The Neumann gap of a polyomino of 26 squares

· · · · A · · · ·
· B · C D E F · ·
· G · H I · J · ·
K L M N O P Q R S
· T · · U V · W ·
· X · · Y Z · · ·

With ∂ψ/∂n = 0 on the boundary of these 26 unit squares, the continuum −∇² has λ₁ = 0. Bound λ₂. How good are the upper bounds from its area and moments?

Bounds are rounded outwards (lower ones down, upper ones up). Widths and ratios come from the printed bounds.

Let m be the mean of ψ on a square. Over adjacent pairs, Σ(m − m′)² ≤ ∫|∇ψ|², and the variance within the squares is at most ∫|∇ψ|²/π². Adding the variances between and within them gives 1/λ₂ ≤ 1/a + 1/π², where a is the gap of the squares' graph Laplacian.

Dropping CH, FJ, HN, UV and YZ leaves a tree. Join every pair of squares by its path. By Cauchy–Schwarz, 26/a is at most the largest total length of the paths through one link.

link | smaller side | sizes | each side's summed distances to it | total length
NO | BGKLMNTX | 8, 18 | 20, 43 | 8×18 + 18×20 + 8×43 = 848
MN | BGKLMTX | 7, 19 | 13, 61 | 7×19 + 19×13 + 7×61 = 807
OP | JPQRSVWZ | 8, 18 | 14, 49 | 8×18 + 18×14 + 8×49 = 788
LM | BGKLTX | 6, 20 | 7, 80 | 6×20 + 20×7 + 6×80 = 740
IO | ACDEFHI | 7, 19 | 11, 53 | 7×19 + 19×11 + 7×53 = 713
PQ | JQRSW | 5, 21 | 6, 70 | 5×21 + 21×6 + 5×70 = 581
DI | ACDEF | 5, 21 | 5, 73 | 5×21 + 21×5 + 5×73 = 575
QR | RSW | 3, 23 | 2, 92 | 3×23 + 23×2 + 3×92 = 391
GL | BG | 2, 24 | 1, 104 | 2×24 + 24×1 + 2×104 = 280
LT | TX | 2, 24 | 1, 104 | 2×24 + 24×1 + 2×104 = 280
DE | EF | 2, 24 | 1, 96 | 2×24 + 24×1 + 2×96 = 264
PV | VZ | 2, 24 | 1, 78 | 2×24 + 24×1 + 2×78 = 228
OU | UY | 2, 24 | 1, 68 | 2×24 + 24×1 + 2×68 = 208
BG | B | 1, 25 | 0, 128 | 25 + 128 = 153
TX | X | 1, 25 | 0, 128 | 25 + 128 = 153
EF | F | 1, 25 | 0, 120 | 25 + 120 = 145
RS | S | 1, 25 | 0, 116 | 25 + 116 = 141
RW | W | 1, 25 | 0, 116 | 25 + 116 = 141
KL | K | 1, 25 | 0, 106 | 25 + 106 = 131
VZ | Z | 1, 25 | 0, 102 | 25 + 102 = 127
AD | A | 1, 25 | 0, 98 | 25 + 98 = 123
CD | C | 1, 25 | 0, 98 | 25 + 98 = 123
JQ | J | 1, 25 | 0, 96 | 25 + 96 = 121
UY | Y | 1, 25 | 0, 92 | 25 + 92 = 117
HI | H | 1, 25 | 0, 82 | 25 + 82 = 107

So a ≥ 13/424 and λ₂ ≥ 0.0305. The full Laplacian has the diagonal (1, 1, 2, 4, 2, 2, 2, 3, 3, 2, 1, 4, 2, 3, 4, 3, 3, 3, 1, 2, 3, 3, 1, 1, 2, 2). With 0.0651 taken off it, the pivots are 0.935, 0.935, 1.93, 2.35, 1.51, 1.27, 0.865, 2.26, 1.56, 1.09, 0.935, 1.71, 1.35, 1.51, 1.96, 2.43, 1.41, 2.22, 0.485, 0.826, 2.00, 1.08, −0.272, 0.241, 1.39, 0.0072. Only W's is negative, so a > 0.0651 and λ₂ ≥ 0.0646. From above, try a bilinear ψ with these corner values:

  ·   ·   ·   ·  −6  −6   ·   ·   ·   ·
  ·  24  24  −4  −5  −6  −9 −10   ·   ·
  ·  23  23  −3  −4  −6  −9 −10   ·   ·
 23  22  18   4  −2  −6 −10 −12 −15 −16
 23  22  18   7  −3  −7  −9 −14 −15 −16
  ·  23  23   ·  −7  −7  −8 −15 −15   ·
  ·  24  24   ·  −8  −8  −8   ·   ·   ·

Summed from A to Z, ∫|∇ψ|² = (4 + 6 + 12 + 16 + 54 + 6 + 94 + 220 + 64 + 28 + 6 + 96 + 960 + 406 + 102 + 58 + 84 + 34 + 6 + 94 + 64 + 16 + 4 + 6 + 6 + 4)/6 = 1225/3, ∫ψ² = (1192 + 19884 + 582 + 1000 + 2052 + 3252 + 16684 + 160 + 760 + 3796 + 18228 + 14448 + 5448 + 280 + 780 + 2332 + 4596 + 7072 + 8652 + 16684 + 1324 + 2170 + 7834 + 19884 + 2028 + 2164)/36 = 81643/18 and ∫ψ = 3/4. Without its mean, ψ gives λ₂ ≤ 0.0901. On triangles of diameter h, Crouzeix–Raviart elements with Liu's correction, and conforming linear ones, give these lower and upper bounds:

h | edges | lower | upper | width/upper | time
1 | 178 | 0.0702 | 0.0911 | 23% | 20 ms
1/2 | 668 | 0.0757 | 0.0842 | 10% | 30 ms
1/4 | 2584 | 0.0781 | 0.0815 | 4.2% | 70 ms
1/8 | 10160 | 0.0791 | 0.0805 | 1.7% | 0.5 s (also bounding λ₃ to λ₆)

From the picture's lower left corner, the centroid is (113/26, 36/13), the variances of x and y are 9325/2028 and 961/507, and their covariance is 1/338. So x, less its mean, gives λ₂ ≤ 0.218, which is 2.7 times the table's 0.0805. The disc of equal area (Szegő–Weinberger) gives 1.8412²π/26 ≤ 0.410, or 5.1 times.